Sum-rule bounds on the π polarizability of NH₂CHCHCH₂

C₃H₆N is the planar all-trans zigzag NH₂–CH–CH–CH₂, numbered 1 to 4 in that order. Its chain bonds lie in the yz plane at ±30° to +y, with the even atoms towards +z, and all its angles are 120°. It has N1–C2 = 1.38, C2–C3 = 1.40, C3–C4 = 1.39, N–H = 1.01 and C–H = 1.09 Å. Ĥ is the Coulomb Hamiltonian of 5 π electrons (26 more are frozen) in 4 orbitals: π₁² π₂² π₃¹ of Hartree–Fock (ROHF) in cc-pVDZ, and the virtual π combination closest to the STO-3G space. Its rounded integrals define a finite-basis problem, not the continuum one. Energies are in Eh, with totals counted from E(ROHF) = −171.486 Eh. The spin-averaged Fock levels are π₁ −0.490 (61% on N1), π₂ −0.357 (41% on C3), π₃ −0.045 (47% on C2) and π₄ 0.362 (48% on C3). Percentages are uncertified weights of orbitals on atoms and, below, of vectors in excitations i → a of the ROHF determinant (only the largest are listed).

ψ is the lowest of 20 ²A″ states (in Cs). An excited state n, at ω above it, has strength s = |⟨n|Y|ψ⟩|², where Y sums the electrons' coordinates. Bound α_yy = 2Σs/ω, and likewise α_zz, in atomic units, from the sums m_k = Σsωᵏ, which are expectation values in ψ, and a sharp floor under ω. Bounds are rounded outwards. Widths are taken from the printed bounds; other table entries, intermediate steps and diagnostics use unrounded values.

Y takes ψ into 19 excited ²A″ states, as 54% π₂ → π₃ and 38% π₃ → π₄. The lowest (60% π₂ → π₃) has ω ≥ Δ = 0.152. Both ψ and Δ come from an untimed diagonalization, and are then verified. The sums are m₀ = 3.97575, m₁ = 1.25340, m₂ = 0.412950 and m₃ = 0.144205. Putting every ω at Δ gives Unsöld's α_yy ≤ 2m₀/Δ = 7.9515/0.152 ≈ 52.4. The mean is a₁ = m₁/m₀ = 0.31526, so by convexity α_yy ≥ 7.9515/0.31526 ≈ 25.2. With the variance b₁² = m₂/m₀ − a₁² ≈ 0.004478, the worst case is a 2×2 matrix with elements a₁, b₁ and a* that has one level at Δ. That needs a* = 0.152 + 0.004478/(0.31526 − 0.152) ≈ 0.1794, so α_yy ≤ 7.9515/(0.31526 − 0.004478/0.1794) ≈ 27.4. From m₃ the true element is a₂ ≈ 0.4722, and 7.9515/(0.31526 − 0.004478/0.4722) ≈ 26.00 is a lower bound again. In general the sums through m_2k fix k Lanczos steps, and α_yy = 2m₀/(a₁ − b₁²/(a₂ − b₂²/…)). As the derivatives of 1/ω alternate in sign, this is too low when cut off after a_k (Gauss), and too high when closed by the a* that puts a pole at Δ (Radau):
k | a_k | b_k | a* | α_yy ≥ | ≤ | width/middle
1 | 0.3153 | 0.06691 | 0.1794 | 25.2 | 27.4 | 8.4%
2 | 0.4722 | 0.2867 | 0.4328 | 26.00 | 26.56 | 2.1%
3 | 0.7128 | 0.3908 | 0.6973 | 26.26 | 26.46 | 0.76%
4 | 0.9112 | 0.3783 | 0.8212 | 26.388 | 26.435 | 0.18%
5 | 1.039 | 0.3849 | 0.8334 | 26.4221 | 26.4318 | 0.037%
6 | 1.109 | 0.3707 | 0.6504 | 26.4289 | 26.4310 | 0.0079%

The 6 steps take 0.5 ms. At k = 2, Gauss puts the rounded strengths 3.500 at 0.291 and 0.475 at 0.497, and Radau 0.302 at 0.152, 3.622 at 0.323 and 0.052 at 0.745. The uncertified spectrum's main lines are 0.223 at 0.152 (60% π₂ → π₃), 2.86 at 0.304 (35% π₁ → π₃) and 0.748 at 0.359 (52% π₁ → π₃). Radau's pole at Δ gives 15% of its bound, and the real level 11% of α_yy. The upper side has 23% of the unrounded slack. The oscillator strengths sum to 2m₁ = 2.51, against 5 active electrons.

Z takes ψ into 19 excited ²A″ states, as 42% π₁ → π₄, 38% π₂ → π₄ and 10% π₁ → π₃. The lowest (60% π₂ → π₃) has ω ≥ Δ = 0.152. Here m₀ = 0.8433, so α_zz ≤ 1.687/0.152 ≈ 11.1, and then:
k | a_k | b_k | a* | α_zz ≥ | ≤ | width/middle
1 | 0.5267 | 0.1307 | 0.1976 | 3.20 | 3.84 | 18%
2 | 0.4250 | 0.2556 | 0.4394 | 3.46 | 3.63 | 4.8%
3 | 0.9546 | 0.4429 | 0.5328 | 3.523 | 3.573 | 1.4%
4 | 0.8046 | 0.3922 | 0.7178 | 3.548 | 3.565 | 0.48%
5 | 1.063 | 0.4665 | 0.7832 | 3.5571 | 3.5620 | 0.14%

By each table's last row, the difference α_yy − α_zz lies in [22.8669, 22.8739], and its sign is settled at k = 1. At a frequency ν < 0.152, 2/ω becomes 1/(ω − ν) + 1/(ω + ν). At k = 6, the ν² coefficient of α_yy lies in [362.9, 364.1], and α_yy(ν) in:
ν | k = 1 | k = 2 | k = 6
0.046 | [25.7, 28.6] | [26.63, 27.43] | [27.2344, 27.2396]
0.091 | [27.5, 33.2] | [28.6, 30.8] | [30.177, 30.217]
0.14 | [31.4, 73.5] | [33.4, 54.1] | [45.8, 48.7]

Changing N1–C2 from 1.38 Å, with new orbitals:
N1–C2 | Δ | m₀ | a₁ | b₁ | α_yy at k = 1 | at k = 6
1.20 Å | 0.164 | 4.436 | 0.3100 | 0.0750 | [28.6, 31.5] | [29.7507, 29.7519]
1.50 Å | 0.149 | 3.688 | 0.3218 | 0.0719 | [22.9, 25.2] | [24.2853, 24.2888]
1.70 Å | 0.148 | 3.298 | 0.3354 | 0.0770 | [19.6, 21.9] | [21.0540, 21.0569]

So α_yy falls at each step from 1.20 Å to 1.70 Å.